Delsarte–Yudin bounds for 44 particles on the sphere S² with the attractive–repulsive power law r³ − 2r²

N = 44 classical particles lie on the unit sphere in ℝ³, and r is the chord between two. The energy E sums r³ − 2r² over all 946 pairs, and E₀ is its minimum. Particles may coincide.

Bounds are rounded outwards (lower ones down, upper ones up). Gaps and the slack on the trial come from the printed bounds, and shares of the slack are rounded so that they add up.

Write r³ − 2r² as f(t), with t = x·y = 1 − r²/2. The zonal polynomials of S² are P₁ = t, P₂ = (3t² − 1)/2, P₃ = (5t³ − 3t)/2, P₄ = (35t⁴ − 30t² + 3)/8, P₅ = (63t⁵ − 70t³ + 15t)/8, … By the addition theorem, each structure factor S_k = 1 + (1/22) Σ_pairs P_k(t) is a sum of squares. For h = Σ c_k P_k,
E = 968 c₀ − 22 h(1) + Σ_pairs (f − h) + 22 Σ_(k≥1) c_k S_k,
so E₀ ≥ 968 c₀ − 22 h(1) if h ≤ f and c₁, c₂, … ≥ 0. Numerically f = −0.800 − 0.114 P₁ + 0.762 P₂ + 0.0970 P₃ + 0.0288 P₄ + 0.0117 P₅ + 0.00570 P₆ + … The negative P₁ term rules out h = f.

Linear programs find h, and interval arithmetic proves h ≤ f. The dual optimum (uncertified) gives a particle w partners at each contact point t, and its first negative S_k shows the least degree worth trying next.
degree | t (w) with w ≥ 0.01 | f(t) | lower bound | next S_k ≤ −0.002 (k ≤ 30) | seconds
1 | 0.111 (43) | −1.185 | −1122 | S₂ = −20 | 0.05
2 | 0.564 (43) | −0.93 | −879.8 | S₃ = −16 | 0.05
3 | −0.02 (18.8), 0.752 (24.2) | −1.166, −0.643 | −825.1 | S₄ = −0.35 | 0.06
4 | −0.011 (19.1), 0.756 (23.9) | −1.169, −0.635 | −825.1 | S₅ = −9.4 | 0.04
5 | 0.134 (23.9), 0.832 (19.1) | −1.185, −0.477 | −823.1 | S₆ = −12 | 0.04
7 | −0.073 (14), 0.504 (17.8), 0.898 (11.3) | −1.148, −0.996, −0.316 | −820.5 | S₈ = −1.6 | 0.05
9 | −0.035 (14.8), 0.267 (3.4), 0.632 (18), 0.955 (6.8) | −1.162, −1.157, −0.841, −0.153 | −820.1 | S₁₀ = −6.8 | 0.06
12 | −0.064 (13.8), 0.415 (11), 0.721 (12.7), 0.964 (5.5) | −1.152, −1.074, −0.699, −0.125 | −820.0 | S₁₃ = −8.0 | 0.07
30 | −0.103 (10.3), …, 0.764 (5.6), 0.854 (2.8), 0.952 (2.4), 0.992 (1.9) | −1.136, …, −0.62, −0.426, −0.162, −0.03 | −819.8 | – | 0.1

The best of 300 descents has, numerically, the point group C1 and 44 inequivalent sites, with t from −0.676 to 0.978. Its S_k start 14, 0.19, 1.1, 0.13, 0.69, 0.73. Its verified energy gives −819.8 ≤ E₀ ≤ −804.6. Random positions average −756.8, so the correlation energy (the amount that the upper bound saves) is 47.8. Relative to the correlation energy, the gap is 664% at degree 1, 157% at 2, 43% at 3, 43% at 4, 39% at 5, 33% at 7, 32% at 9, 32% at 12 and 32% at 30.

A short certificate is exactly
h = −0.848 + 0.64 P₂ + 0.176 P₃ + 0.008 P₅ + 0.013 P₆,
with h ≤ f proved on 14 subintervals. It has h(1) = −0.011 against f(1) = 0, so E₀ ≥ −820.7. Its slack on the trial is 16.1. From unrounded values, the S_k supply 45.7% of that, including S₂ (16.3%) and S₃ (27.3%). The table shares out the rest, assigning the trial's pairs to the nearest local minimum of f − h.
t | P₂, P₃, P₅, P₆ | f | h | pairs | share of slack
−0.077 | −0.491, 0.114, −0.14, −0.274 | −1.1467 | −1.1469 | 373 | 51.7%
0.512 | −0.107, −0.432, 0.063, 0.315 | −0.9878 | −0.9879 | 338 | 1.1%
0.897 | 0.707, 0.459, −0.06, −0.257 | −0.3185 | −0.3186 | 235 | 1.5%

The same h gives E₀ ≥ −0.424N² + 0.0055N for every N.
N | lower | upper
42 | −747.8 | −733.1
43 | −783.8 | −768.4
44 | −820.7 | −804.6
45 | −858.4 | −841.6
46 | −897.0 | −879.4